Free energy of the spin-½ XY ferromagnet in a field on the simple cubic lattice with two types of bond at T = 4

The infinite simple cubic lattice has sites A and B in each cell (x,y,z). With a bare letter meaning cell 0, the bonds of type 1 are the translates of A–B, A–B(1,0,0), A–B(0,1,0), A–B(1,0,−1) and A–B(0,1,−1); those of type 2 are the translates of A–B(1,1,−1). Each site has Pauli matrices X, Y, Z, and H is the sum of −XᵢXⱼ − YᵢYⱼ over bonds of type 1, −(1/4) XᵢXⱼ − (1/4) YᵢYⱼ over bonds of type 2 and −Zᵢ over sites. Bound f = −T ln tr e^(−H/T) per site.

Bounds are rounded outwards (lower ones down, upper ones up). Gaps and their scale Δ come from the printed numbers, and Δ is rounded up.

Cover the lattice with copies of a tile of N sites. The product of their Gibbs states gives Nf ≤ −T ln tr e^(−H_tile/T) + ⟨cut bonds⟩ (Gibbs–Bogoliubov). For a lower bound, put bonds related by H's symmetries in one class, and divide each coupling in the tile by the share of its class that the tiles keep. H is then the mean of that tiling's symmetric images, and as f is concave in H, Nf is at least the scaled tile's free energy.

The tile 1 = A, 2 = B(1,0,0) has these levels, with Sᶻ = ΣZᵢ/2.
Sᶻ = 0: on ↑↓, ↓↑, [0, −2; −2, 0] gives −2, 2
Sᶻ = ±1: 0
These are without the field, which adds −2 Sᶻ.
The trace is 2e^(1/2) + 2e^(−1/2) ≈ 4.5105, and the cut bonds average zero, so f ≤ −3.0128. It lacks a class of bond, and so gives no lower bound.

The tile 1 = B(0,0,−1), 2 = A(0,−1,0), 3 = A(−1,0,0), 4 = B, repeated by (1,0,0), (0,2,0) and (0,1,1), has these levels.
Sᶻ = 0: on ↑↑↓↓, ↑↓↑↓, ↑↓↓↑, ↓↑↑↓, ↓↑↓↑, ↓↓↑↑, [0, 0, −2, −2, 0, 0; 0, 0, −2, −2, 0, 0; −2, −2, 0, 0, −2, −2; −2, −2, 0, 0, −2, −2; 0, 0, −2, −2, 0, 0; 0, 0, −2, −2, 0, 0] gives −4√2, 0 (×4), 4√2
Sᶻ = ±1: on ↑↑↑↓, ↑↑↓↑, ↑↓↑↑, ↓↑↑↑, [0, −2, −2, 0; −2, 0, 0, −2; −2, 0, 0, −2; 0, −2, −2, 0] gives −4, 0 (×2), 4
Sᶻ = ±2: 0
These are without the field, which adds −2 Sᶻ.
The trace is e^(3/2) + e^(1.41) + e^(1) + 3e^(1/2) + 4 + … ≈ 22.913, so f ≤ −3.1317.

The tile 1 = B(0,0,−1), 2 = A(0,−1,0), 3 = B(1,−1,0), 4 = A(−1,0,0), 5 = B, 6 = A(0,−1,1), repeated by (1,0,0), (0,3,0) and (0,1,1), has these levels.
Sᶻ = 0: −9.069, −2 − 2√2, −4.301, −2√3 (×2), −3.354, −2 (×2), 2 − 2√2, −0.122, 0.122, −2 + 2√2, 2 (×2), 3.354, 2√3 (×2), 4.301, 2 + 2√2, 9.069
Sᶻ = ±1: the characteristic polynomial has the factor E⁴ − 72E² + 640, and the levels are −7.849, −2√6, −3.223, −2√2 (×2), 0 (×5), 2√2 (×2), 3.223, 2√6, 7.849
Sᶻ = ±2: on ↑↑↑↑↑↓, ↑↑↑↑↓↑, ↑↑↑↓↑↑, ↑↑↓↑↑↑, ↑↓↑↑↑↑, ↓↑↑↑↑↑, [0, −2, 0, −2, 0, 0; −2, 0, −2, 0, −2, 0; 0, −2, 0, 0, 0, −2; −2, 0, 0, 0, −2, 0; 0, −2, 0, −2, 0, −2; 0, 0, −2, 0, −2, 0] gives −2 − 2√2, −2, 2 − 2√2, −2 + 2√2, 2, 2 + 2√2
Sᶻ = ±3: 0
These are without the field, which adds −2 Sᶻ.
With them unrounded, the trace is e^(2.46) + e^(2.27) + e^(2.21) + e^(1.72) + 2e^(3/2) + … ≈ 116.19, so f ≤ −3.1701.

These are the bounds from the tiles found to keep the most squared coupling, with times that leave out that search.
N | bonds kept | f ≥ | f ≤ | time
2 | 1 of 6 | – | −3.0128 | <0.01 s
4 | 4 of 12 | – | −3.1317 | <0.01 s
6 | 7 of 18 | – | −3.1701 | 0.01 s
8 | 12 of 24 | −4.0631 | −3.1935 | 0.05 s
10 | 15 of 30 | −4.0209 | −3.2025 | 0.2 s
12 | 20 of 36 | −3.9381 | −3.2322 | 3 s

Now order the sites by z, then y, then x, then letter. Give each a shield, a few earlier sites, and let h be its bonds to earlier sites plus its field. By strong subadditivity, f is at least the mean over sites of ⟨h⟩ − T[S(site and shield) − S(shield)]. Each term alone is at least −T ln λmax(R), where R is e^(−h/T) traced over the site.
A has the earlier neighbours B(1,1,−1), B(0,1,−1), B(1,0,−1), and R has eigenvalues 2.070, 2.071, 2.285, 2.312, 2.323, 2.357, 2.627, 2.632. Its shield then grows by A(−1,0,0), A(1,−1,0).
B has the earlier neighbours A, A(−1,0,0), A(0,−1,0), and R has eigenvalues 2.181 (×2), 2.202 (×2), 2.433, 2.499, 3.003, 3.026. Its shield then grows by B(1,−1,0), B(−1,0,0).
So −2 ln(2.632 × 3.026) gives f ≥ −4.15. The Markov entropy decomposition instead minimizes that mean over density matrices that agree wherever their images under H's symmetries overlap, with shields grown to k sites. Its gap to the best tiling's f ≤ −3.2322 is given relative to Δ = 0.869, the most that the best lower bound lets f lie below −T ln 2.
k | unknown averages | f ≥ | gap/Δ | time
3 | 44 | −3.8947 | 76% | 0.3 s
4 | 230 | −3.6679 | 50% | 2 s
5 | 957 | −3.6411 | 47% | 9 s

These are some uncertified averages in the density matrices that attain those bounds, with a dash where none of them holds the sites.
average | k = 3 | k = 4 | k = 5
⟨XX⟩ on A, B | 0.365 | 0.328 | 0.322
⟨XX⟩ on A, B(1,0,0) | 0.360 | 0.332 | 0.320
⟨XX⟩ on A, B(1,1,−1) | 0.323 | 0.254 | 0.247
⟨Z⟩ on A | 0.158 | 0.172 | 0.172
⟨XX⟩ on A, A(−1,0,0) | 0.542 | 0.296 | 0.281
⟨XX⟩ on B(1,1,−1), A(−1,0,0) | – | 0.418 | 0.426
⟨XX⟩ on B(0,1,−1), B(1,0,−1) | 0.545 | 0.314 | 0.272
⟨XX⟩ on B(1,0,−1), A(−1,0,0) | – | 0.514 | 0.486
⟨XX⟩ on A, B(1,−1,0) | – | 0.468 | 0.410

With translations as the only lattice symmetry, k = 4 gives −3.7483. For comparison, the high-temperature series −T ln 2 − (97/32)T⁻¹ + (10657/3072)T⁻³ is no bound. It is set beside the bounds on f here.
T | k = 4 ≥ | tiles ≤ | series
16 | −11.286 | −11.210 | −11.279
8 | −5.956 | −5.783 | −5.917
4 | −3.668 | −3.232 | −3.476
2 | −3.112 | −2.212 | −2.468
1 | −3.128 | −1.946 | −0.255